BC₃²²⁺ as an irregular planar cluster: a lower bound from the local energy, built term by term

An electron moves around these fixed nuclei, with positions (x, y, z) in bohr:
  1: charge 5 at (−0.12, −0.49, 0)
  2: charge 6 at (0.58, −0.15, 0)
  3: charge 6 at (0, 0.5, 0)
  4: charge 6 at (−0.5, −0.06, 0)
E is the ground-state energy. In atomic units, without the constant repulsion between the nuclei, H = −∇²/2 + V, where V is the sum over the nuclei of −(charge)/(distance from the nucleus). Write Δ for ∇².
A variational calculation with many Gaussians gives E ≈ −41.98 (computed). The task is to prove a lower bound without a basis set.

Terms that are alike share a coefficient, and are written as sums:
  Σ is over all the nuclei
  Σ_A is over nucleus 1
  Σ_B is over nucleus 2
  Σ_C is over nucleus 3
  Σ_D is over nucleus 4
  Σ_M is over the pair (1, 2), 0.78 apart
  Σ_N is over the pair (2, 3), 0.87 apart
  Σ_O is over the pair (1, 3), 1.0 apart
  Σ_P is over the pair (2, 4), 1.1 apart
  Σ_U is over the triple (1, 2, 4)
Inside a sum, a, b and d are the electron's distances from the first, second and third nucleus. So |∇a| = 1 and Δa = 2/a, and c = ∇a·∇b is the cosine of the angle between the directions to the two nuclei. Also r² = x² + y² + z².

The local energy of φ = exp(−S) is
  W = Hφ/φ = V + ΔS/2 − |∇S|²/2.
For any state ψ, integration by parts gives ⟨ψ|H − W|ψ⟩ = ∫|∇ψ − ψ∇φ/φ|²/2 ≥ 0, so E ≥ inf W (Barta's inequality). Here S must be finite inside the region. It may have cusps, but no kink across a surface, which would add a delta function to W. W is concave in the coefficients of S, so optimizing them is a convex problem with one constraint for each configuration, and only a few constraints are active. Adding a multiple of f to S changes W at the rate Δf/2 − ∇S·∇f. It can raise the best bound by at most its coefficient times the sum of these rates, weighted by the active constraints' Lagrange multipliers. Limits are for ε → 0⁺. Where W diverges, the constraint is that its leading coefficient is not negative, and the rates are those of that coefficient. The rates use the printed coefficients. Multipliers and optimized values are only computed. The multipliers add up to 1, apart from those where W diverges, and negligible ones are left out. “Proved” means that W ≥ the bound was verified for all configurations by interval arithmetic on boxes, with 1/r as a coordinate far away, and with each pole bounded through its coefficient. Proved bounds are rounded down, and the gaps and their percentages come from the bounds and E as printed.

Start with S = α Σ_A(a) + β Σ_B(a) + γ Σ_C(a) + δ Σ_D(a), a product of orbitals on all the nuclei. W's poles at the nuclei must not be negative, so α ≥ 5, β ≥ 6, γ ≥ 6 and δ ≥ 6. But far away all the ∇a are parallel, so |∇S|² tends to at least 529, and the best bound is only −529/2. S needs each cusp only near its own nucleus.

Each new term comes from a scan of simple ones, with additive constants sized from the variational calculation. Every candidate in turn is added, with all the coefficients roughly optimized, and one is picked by how close its bound comes to the computed E, with a penalty for a long formula. The other candidates shown are sampled afterwards, favouring those that gain, but leaving out any that beat it or nearly tie. Pairs of the candidates shown are tried too, though some may be skipped. A pair is kept only if it looks clearly better than those tried that include the term picked and have no tiny coefficient. The search also tries dropping a term that it added earlier, or changing any additive constant in it. These tries are reported only when they are adopted.

Round 1. About 460 candidates are tried for a term ηf, including these:
  f = Σ_N(ab/(0.2 + a + b)), Δf = Σ_N(2a/(b(0.2 + a + b)) + 2b/(a(0.2 + a + b)) + 2c/(0.2 + a + b) − 2a(2 + c)/(0.2 + a + b)² − 2b(2 + c)/(0.2 + a + b)² + 4ab(1 + c)/(0.2 + a + b)³).
  f = Σ_N((a − b)⁴), Δf = Σ_N(8(a − b)³/a − 8(a − b)³/b + 24(1 − c)(a − b)²).
  f = Σ_N(ab/(1 + a + b)), Δf = Σ_N(2a/(b(1 + a + b)) + 2b/(a(1 + a + b)) + 2c/(1 + a + b) − 2a(2 + c)/(1 + a + b)² − 2b(2 + c)/(1 + a + b)² + 4ab(1 + c)/(1 + a + b)³).
  f = ln(Σ_A(exp(−3a)) + Σ_B(exp(−3a)) + Σ_C(exp(−3a)) + 2 Σ_D(exp(−3a))).
With all the coefficients optimized again:
  f | best η | bound
  Σ_N(ab/(0.2 + a + b)) | 11 | −140.0
  Σ_N((a − b)⁴) | −1.6 | −146.6
  Σ_N(ab/(1 + a + b)) | 20 | −137.2
  ln(Σ_A(exp(−3a)) + Σ_B(exp(−3a)) + Σ_C(exp(−3a)) + 2 Σ_D(exp(−3a))) | −2.7 | −43.5
Keep ln(Σ_A(exp(−3a)) + Σ_B(exp(−3a)) + Σ_C(exp(−3a)) + 2 Σ_D(exp(−3a))), so that S = α Σ_A(a) + β Σ_B(a) + γ Σ_C(a) + δ Σ_D(a) + η ln(Σ_A(exp(−3a)) + Σ_B(exp(−3a)) + Σ_C(exp(−3a)) + 2 Σ_D(exp(−3a))).
With η = −2.7, δ = −0.8, γ = 0.3, β = −0.3 and α = 0.2, E ≥ −43.61 is proved, which leaves a gap of 1.6 to the computed E.
At the optimum, the active constraints are:
  (1) (−0.484, −0.088, 0.144), 0.15 from nucleus 4: multiplier 0.5
  (2) (0.013, 0.476, 0.147), 0.15 from nucleus 3: multiplier 0.5

Round 2. About 460 candidates are tried for a term ζf, including these:
  f = x²y²/(0.2 + r²)³, Δf = 2x²/(0.2 + r²)³ + 2y²/(0.2 + r²)³ − 66x²y²/(0.2 + r²)⁴ + 48r²x²y²/(0.2 + r²)⁵.
  f = ln(Σ(1/(0.1 + a))), for which, with m for the sum, ∇m = Σ((−1/(0.1 + a)²)∇a), Δm = Σ(2/(0.1 + a)³ − 2/(a(0.1 + a)²)) and Δf = Δm/m − |∇m|²/m².
  f = ln(Σ(1/(1 + a))), for which, with m for the sum, ∇m = Σ((−1/(1 + a)²)∇a), Δm = Σ(2/(1 + a)³ − 2/(a(1 + a)²)) and Δf = Δm/m − |∇m|²/m².
  f = x²y²/(0.05 + r²)³, Δf = 2x²/(0.05 + r²)³ + 2y²/(0.05 + r²)³ − 66x²y²/(0.05 + r²)⁴ + 48r²x²y²/(0.05 + r²)⁵.
With all the coefficients optimized again:
  f | rates at (1), (2) | weighted sum | best ζ | bound
  x²y²/(0.2 + r²)³ | 1.6, 2.4 | 2 | 0.19 | −43.21
  ln(Σ(1/(0.1 + a))) | 5.1, 4.9 | 5 | 0.032 | −43.41
  ln(Σ(1/(1 + a))) | 0.17, 0.21 | 0.19 | 2.8 | −43.14
  x²y²/(0.05 + r²)³ | 5.5, 8.3 | 6.9 | 0.0067 | −43.50
Keep ln(Σ(1/(1 + a))), so that S = α Σ_A(a) + β Σ_B(a) + γ Σ_C(a) + δ Σ_D(a) + η ln(Σ_A(exp(−3a)) + Σ_B(exp(−3a)) + Σ_C(exp(−3a)) + 2 Σ_D(exp(−3a))) + ζ ln(Σ(1/(1 + a))).
With ζ = 2.8, η = −2.97, δ = −0.62, γ = 0.6, β = −0.02 and α = 0.42, E ≥ −43.19 is proved, which leaves a gap of 1.2.
At the optimum, the active constraints are:
  (1) (−0.013, 0.474, 0.145), 0.15 from nucleus 3: multiplier 0.51
  (2) (−0.23, −0.09, 0.15), 0.31 from nucleus 4: multiplier 0.21
  (3) (−0.12, −0.53, 0.21), 0.21 from nucleus 1: multiplier 0.18
  (4) (−0.53, −0.11, 0), 0.058 from nucleus 4: multiplier 0.08
  (5) (1/ε, 0.1/ε, 0), far away: multiplier 0.02

Round 3. About 450 candidates are tried for a term κf, including these:
  f = ln(Σ_A(exp(−8a)) + 0.1 Σ_B(exp(−8a)) + Σ_C(exp(−8a)) + Σ_D(exp(−8a))).
  f = ln(Σ_A(exp(−8a)) + 0.03 Σ_B(exp(−8a)) + Σ_C(exp(−8a)) + Σ_D(exp(−8a))).
  f = x²y²/(0.2 + r²)², Δf = 2x²/(0.2 + r²)² + 2y²/(0.2 + r²)² − 44x²y²/(0.2 + r²)³ + 24r²x²y²/(0.2 + r²)⁴.
  f = x²y²/(0.2 + r²)³.
With all the coefficients optimized again:
  f | rates at (1), (2), (3), (4), (5) | weighted sum | best κ | bound
  ln(Σ_A(exp(−8a)) + 0.1 Σ_B(exp(−8a)) + Σ_C(exp(−8a)) + Σ_D(exp(−8a))) | −8.9, 15, 11, −83, 74 | −4.6 | −0.015 | −43.11
  ln(Σ_A(exp(−8a)) + 0.03 Σ_B(exp(−8a)) + Σ_C(exp(−8a)) + Σ_D(exp(−8a))) | −8.9, 15, 11, −83, 74 | −4.6 | −0.015 | −43.11
  x²y²/(0.2 + r²)² | 1.1, 0.53, 0.89, −0.41, 0 | 0.80 | 0.25 | −43.00
  x²y²/(0.2 + r²)³ | 2.5, 1.4, 1.7, −0.74, 0 | 1.8 | 0.16 | −42.97
Keep x²y²/(0.2 + r²)³, so that S = α Σ_A(a) + β Σ_B(a) + γ Σ_C(a) + δ Σ_D(a) + η ln(Σ_A(exp(−3a)) + Σ_B(exp(−3a)) + Σ_C(exp(−3a)) + 2 Σ_D(exp(−3a))) + ζ ln(Σ(1/(1 + a))) + κx²y²/(0.2 + r²)³.
With κ = 0.16, ζ = 2.7, η = −2.96, δ = −0.64, γ = 0.57, β = −0.06 and α = 0.52, E ≥ −43.01 is proved, which leaves a gap of 1.0.
At the optimum, the active constraints with the largest multipliers, apart from those where W diverges, are:
  (1) (−0.18, −0.12, 0.19), 0.38 from nucleus 4: multiplier 0.494
  (2) (−0.116, 0.55, 0), 0.13 from nucleus 3: multiplier 0.21
  (3) (−0.53, −0.15, 0), 0.095 from nucleus 4: multiplier 0.15
  (4) (0.12, 0.49, 0.15), 0.19 from nucleus 3: multiplier 0.09

Round 4. About 450 candidates are tried for a term νf, including these:
  f = ln(Σ_A(exp(−6a)) + Σ_B(exp(−6a)) + 0.03 Σ_C(exp(−6a)) + Σ_D(exp(−6a))).
  f = √(0.2 + r²), Δf = 3/√(0.2 + r²) − r²/((0.2 + r²)√(0.2 + r²)).
  f = Σ_O((a − b)³), Δf = Σ_O(−6a²/b + 30a + 6b²/a − 30b − 12ac + 12bc).
  f = Σ_M(ln(a² + b²)), Δf = Σ_M(12/(a² + b²) − 4a²/(a² + b²)² − 4b²/(a² + b²)² − 8abc/(a² + b²)²).
  f = Σ_U(ln(a² + b² + d²)).
  f = Σ_N(b/(1 + a)), Δf = Σ_N(2/(b(1 + a)) − 2b/(a(1 + a)²) − 2c/(1 + a)² + 2b/(1 + a)³).
  f = Σ_P(ln(a + b)), Δf = Σ_P(2/(a(a + b)) + 2/(b(a + b)) − 2(1 + c)/(a + b)²).
With all the coefficients optimized again:
  f | best ν | bound
  ln(Σ_A(exp(−6a)) + Σ_B(exp(−6a)) + 0.03 Σ_C(exp(−6a)) + Σ_D(exp(−6a))) | 0.076 | −42.85
  √(0.2 + r²) | no gain (meaning under about 1% of what is left to gain)
  Σ_O((a − b)³) | −0.014 | −42.94
  Σ_M(ln(a² + b²)) | no gain
  Σ_U(ln(a² + b² + d²)) | 0.049 | −42.95
  Σ_N(b/(1 + a)) | −0.20 | −42.96
  Σ_P(ln(a + b)) | no gain
Keep ln(Σ_A(exp(−6a)) + Σ_B(exp(−6a)) + 0.03 Σ_C(exp(−6a)) + Σ_D(exp(−6a))), so that S = α Σ_A(a) + β Σ_B(a) + γ Σ_C(a) + δ Σ_D(a) + η ln(Σ_A(exp(−3a)) + Σ_B(exp(−3a)) + Σ_C(exp(−3a)) + 2 Σ_D(exp(−3a))) + ζ ln(Σ(1/(1 + a))) + κx²y²/(0.2 + r²)³ + ν ln(Σ_A(exp(−6a)) + Σ_B(exp(−6a)) + 0.03 Σ_C(exp(−6a)) + Σ_D(exp(−6a))).
With ν = 0.08, κ = 0.21, ζ = 2.8, η = −3.16, δ = −0.65, γ = 0.4, β = −0.01 and α = 0.52, E ≥ −42.88 is proved, which leaves a gap of 0.90.
At the optimum, the active constraints are:
  (1) (−0.14, −0.48, 0.2), 0.20 from nucleus 1: multiplier 0.496
  (2) (−0.15, −0.13, 0), 0.36 from nuclei 1 and 4: multiplier 0.2
  (3) (−0.12, 0.53, 0), 0.12 from nucleus 3: multiplier 0.2
  (4) (0.19, 0.42, 0), 0.21 from nucleus 3: multiplier 0.1
  (5) (1/ε, 0.1/ε, 0), far away: multiplier 0.004
  (6) (ε − 0.5, −0.06, 0), on nucleus 4: εW → δ − 2.58η − 0.372ζ − 5.8ν − 6 (to three digits), multiplier 0.71

Round 5. About 440 candidates are tried for a term τf, including these:
  f = x/(0.2 + r²)², Δf = 24r²x/(0.2 + r²)⁴ − 20x/(0.2 + r²)³.
  f = ln(Σ(exp(−3a))), for which, with m for the sum, ∇m = Σ((−3 exp(−3a))∇a), Δm = Σ((9 − 6/a) exp(−3a)) and Δf = Δm/m − |∇m|²/m².
  f = (x³ − 3xy²)/(0.2 + r²)², Δf = −36x³/(0.2 + r²)³ + 108xy²/(0.2 + r²)³ + 24r²x³/(0.2 + r²)⁴ − 72r²xy²/(0.2 + r²)⁴.
  f = ln(2 Σ_A(exp(−5a)) + Σ_B(exp(−5a)) + Σ_C(exp(−5a)) + Σ_D(exp(−5a))).
  f = Σ_P(1/(a + b)), Δf = Σ_P(−2/(a(a + b)²) − 2/(b(a + b)²) + 4(1 + c)/(a + b)³).
  f = (x³ − 3xy²)/(0.05 + r²)², Δf = −36x³/(0.05 + r²)³ + 108xy²/(0.05 + r²)³ + 24r²x³/(0.05 + r²)⁴ − 72r²xy²/(0.05 + r²)⁴.
  f = Σ_O(ab/(a + b)), Δf = Σ_O(2a/(b(a + b)) + 2b/(a(a + b)) + 2c/(a + b) − 2a(2 + c)/(a + b)² − 2b(2 + c)/(a + b)² + 4ab(1 + c)/(a + b)³).
With all the coefficients optimized again:
  f | rates at (1), (2), (3), (4), (5), (6) | weighted sum | best τ | bound
  x/(0.2 + r²)² | −6.9, 61, 15, −33, 0, 0 | 8.5 | 0.0026 | −42.84
  ln(Σ(exp(−3a))) | 3.6, −1.5, −3.4, 2.0, 28, −2.3 | −0.52 | −0.29 | −42.71
  (x³ − 3xy²)/(0.2 + r²)² | −5.1, −5.4, −23, 23, 0, 0 | −5.9 | −0.020 | −42.75
  ln(2 Σ_A(exp(−5a)) + Σ_B(exp(−5a)) + Σ_C(exp(−5a)) + Σ_D(exp(−5a))) | 2.9, −0.34, −8.9, 4.3, 46, −4.4 | −2.9 | −0.067 | −42.70
  Σ_P(1/(a + b)) | 1.7, −3.6, 1.6, −0.19, 0, −0.85 | −0.18 | no gain
  (x³ − 3xy²)/(0.05 + r²)² | −5.4, −85, −42, 55, 0, 0 | −23 | −0.0020 | −42.83
  Σ_O(ab/(a + b)) | −0.70, 0.42, 1.2, −0.82, −4.6, 0 | −0.12 | −0.48 | −42.81
Keep ln(2 Σ_A(exp(−5a)) + Σ_B(exp(−5a)) + Σ_C(exp(−5a)) + Σ_D(exp(−5a))), so that S = α Σ_A(a) + β Σ_B(a) + γ Σ_C(a) + δ Σ_D(a) + η ln(Σ_A(exp(−3a)) + Σ_B(exp(−3a)) + Σ_C(exp(−3a)) + 2 Σ_D(exp(−3a))) + ζ ln(Σ(1/(1 + a))) + κx²y²/(0.2 + r²)³ + ν ln(Σ_A(exp(−6a)) + Σ_B(exp(−6a)) + 0.03 Σ_C(exp(−6a)) + Σ_D(exp(−6a))) + τ ln(2 Σ_A(exp(−5a)) + Σ_B(exp(−5a)) + Σ_C(exp(−5a)) + Σ_D(exp(−5a))).
With τ = −0.07, ν = 0.08, κ = 0.19, ζ = 2.7, η = −2.97, δ = −0.5, γ = 0.4, β = 0.056 and α = 0.47, E ≥ −42.73 is proved, which leaves a gap of 0.75.

So far, S = 0.47 Σ_A(a) + 0.056 Σ_B(a) + 0.4 Σ_C(a) − 0.5 Σ_D(a) − 2.97 ln(Σ_A(exp(−3a)) + Σ_B(exp(−3a)) + Σ_C(exp(−3a)) + 2 Σ_D(exp(−3a))) + 2.7 ln(Σ(1/(1 + a))) + 0.19x²y²/(0.2 + r²)³ + 0.08 ln(Σ_A(exp(−6a)) + Σ_B(exp(−6a)) + 0.03 Σ_C(exp(−6a)) + Σ_D(exp(−6a))) − 0.07 ln(2 Σ_A(exp(−5a)) + Σ_B(exp(−5a)) + Σ_C(exp(−5a)) + Σ_D(exp(−5a)))
gives E ≥ −42.73. The gap is 1.8% of the binding energy, −E.

The search went further. Those steps are left out, as each gained little or was not proved, but they did lead to a better bound. The best one proved is E ≥ −42.65, which leaves a gap of 0.67, and comes from
  S = 0.42 Σ_A(a) + 0.15 Σ_B(a) + 0.37 Σ_C(a) − 0.35 Σ_D(a) − 2.8 ln(Σ_A(exp(−3a)) + Σ_B(exp(−3a)) + Σ_C(exp(−3a)) + 2 Σ_D(exp(−3a))) + 2.7 ln(Σ(1/(1 + a))) + 0.15x²y²/(0.2 + r²)³ + 0.1 ln(Σ_A(exp(−6a)) + Σ_B(exp(−6a)) + 0.03 Σ_C(exp(−6a)) + Σ_D(exp(−6a))) − 0.23 ln(2 Σ_A(exp(−5a)) + Σ_B(exp(−5a)) + Σ_C(exp(−5a)) + Σ_D(exp(−5a))) + 0.04 ln(Σ_A(exp(−8a)) + Σ_B(exp(−8a)) + Σ_C(exp(−8a)) + 0.1 Σ_D(exp(−8a))).